Seven quantum particles joined as a network of 14 bonds: bounds from springs

Seven distinguishable particles of mass 1, except that numbers 5 and 6 have mass 10, move in the three-dimensional continuum at zero total momentum. They are bonded along 15, 16, 17, 23, 24, 26, 27, 34, 35, 37, 45, 46, 57, 67, and H = Σpᵢ²/2mᵢ + Σ_bonds v(r), with ħ = 1. Bound the ground-state energy E for v = −1/r and v = r⁴.

Bounds are rounded outwards (lower ones down, upper ones up), and the constants in their formulas in the safe direction. Percentages come from the printed numbers.

If the kinetic energy is at least Σap², with each p conjugate to its bond, then E is at least the sum of the lowest levels e(a) of ap² + v. The naive split divides each particle's 1/2m equally among its bonds. Any springs kr²/2 on the bonds give a split that wastes nothing: if their ground state has ⟨r²⟩ = (3/2)D on a bond, then a = kD²/2 and p = Σₗ⟨rₗ·r⟩pₗ/⟨r²⟩ (optimized Hall–Post). In the tables D, a and e are rounded down in turn, and sums count each bond of a row. For k = 1 the normal modes' z = ω² solve (10z² − 54z + 19)(10z⁴ − 154z³ + 833z² − 1862z + 1450) = 0, and are 0.378, 1.83, 2.78, 4.59, 5.02, 6.20, so Σω = ΣD ≈ 10.51.
bonds | naive a | D | a
15, 16 | 1/6 + 1/80 = 43/240 | 0.69410 | 0.24088
17 | 1/6 + 1/10 = 4/15 | 0.93126 | 0.43362
23 | 1/8 + 1/8 = 1/4 | 0.90349 | 0.40814
24, 34 | 1/8 + 1/8 = 1/4 | 0.90481 | 0.40934
26, 35 | 1/8 + 1/80 = 11/80 | 0.63720 | 0.20301
27, 37 | 1/8 + 1/10 = 9/40 | 0.87749 | 0.38499
45, 46 | 1/8 + 1/80 = 11/80 | 0.63768 | 0.20331
57, 67 | 1/80 + 1/10 = 9/80 | 0.58589 | 0.17163

For v = −1/r, scaling gives e(a) = −0.25/a. The best springs obey k ∝ 1/D^(3/2), solved by iteration (0.07 s) and rounded.
bond | naive e | e at k = 1 | tuned k | D | a | e
15 (×2) | −1.396 | −1.038 | 0.71 | 0.8551 | 0.2595 | −0.964
17 | −0.938 | −0.577 | 0.43 | 1.1997 | 0.3094 | −0.809
23 | −1.000 | −0.613 | 0.36 | 1.3511 | 0.3285 | −0.762
24 (×2) | −1.000 | −0.611 | 0.39 | 1.2681 | 0.3135 | −0.798
26 (×2) | −1.819 | −1.232 | 0.73 | 0.8403 | 0.2577 | −0.971
27 (×2) | −1.112 | −0.650 | 0.43 | 1.2004 | 0.3098 | −0.807
45 (×2) | −1.819 | −1.230 | 0.84 | 0.7670 | 0.2470 | −1.013
57 (×2) | −2.223 | −1.457 | 1 | 0.6808 | 0.2317 | −1.079
Summing over bonds gives E ≥ −20.676 (naive), −13.626 (k = 1) and −12.835 (tuned k). Parabolas α + 0.877 kr²/2 that touch v lie above it, so envelope theory gives Σα + (3/2)Σω ≤ −17.098 + 12.174 × √0.877, and E ≤ −5.697. A Gaussian with variances sD has ⟨H⟩ ≤ 3.0433/s − 11.510/√s, so E ≤ −10.882 at s = 0.28. Write it as exp(−ρ²/4s). Any function of this hyperradius ρ sees at most −0.67629∇² − 46.764/ρ in 18 dimensions, the operator that reproduces those terms, so E ≤ −11.189.
Thus −12.835 ≤ E ≤ −11.189. Relative to the best upper bound, the three splits fall short by 85%, 22% and 15%, and the envelope misses by 49%. Tuning the springs closes 32% of the gap left at k = 1.

For v = r⁴, scaling gives e(a) ≥ 3.79967 a^(2/3). The best springs obey k ∝ D, solved by iteration (0.06 s) and rounded.
bond | naive e | e at k = 1 | tuned k | D | a | e
15 (×2) | 1.207 | 1.4710 | 0.77 | 0.77270 | 0.22987 | 1.4258
17 | 1.574 | 2.1768 | 1 | 0.99833 | 0.49833 | 2.3883
23 | 1.507 | 2.0906 | 0.95 | 0.94857 | 0.42739 | 2.1559
24 (×2) | 1.507 | 2.0947 | 0.96 | 0.96286 | 0.44500 | 2.2147
26 (×2) | 1.012 | 1.3124 | 0.71 | 0.70899 | 0.17844 | 1.2043
27 (×2) | 1.405 | 2.0108 | 0.94 | 0.93917 | 0.41455 | 2.1125
45 (×2) | 1.012 | 1.3137 | 0.72 | 0.72033 | 0.18679 | 1.2415
57 (×2) | 0.885 | 1.1734 | 0.67 | 0.66360 | 0.14752 | 1.0608
Summing over bonds gives E ≥ 17.137 (naive), 23.0194 (k = 1) and 23.0634 (tuned k). Parabolas α + 3.3 kr²/2 that touch v lie below it, so envelope theory gives Σα + (3/2)Σω ≥ −6.563 + 14.455 × √3.3, and E ≥ 19.695. A Gaussian with variances sD has ⟨H⟩ ≤ 3.6140/s + 144.50 s², so E ≤ 23.356 at s = 0.232. Functions of its hyperradius see at most −0.80312∇² + 0.40139 ρ⁴ in 18 dimensions, so E ≤ 23.279.
Thus 23.0634 ≤ E ≤ 23.279. Relative to the best upper bound, the three splits fall short by 26%, 1.1% and 0.93%, and the envelope misses by 15%. Tuning the springs closes 17% of the gap left at k = 1.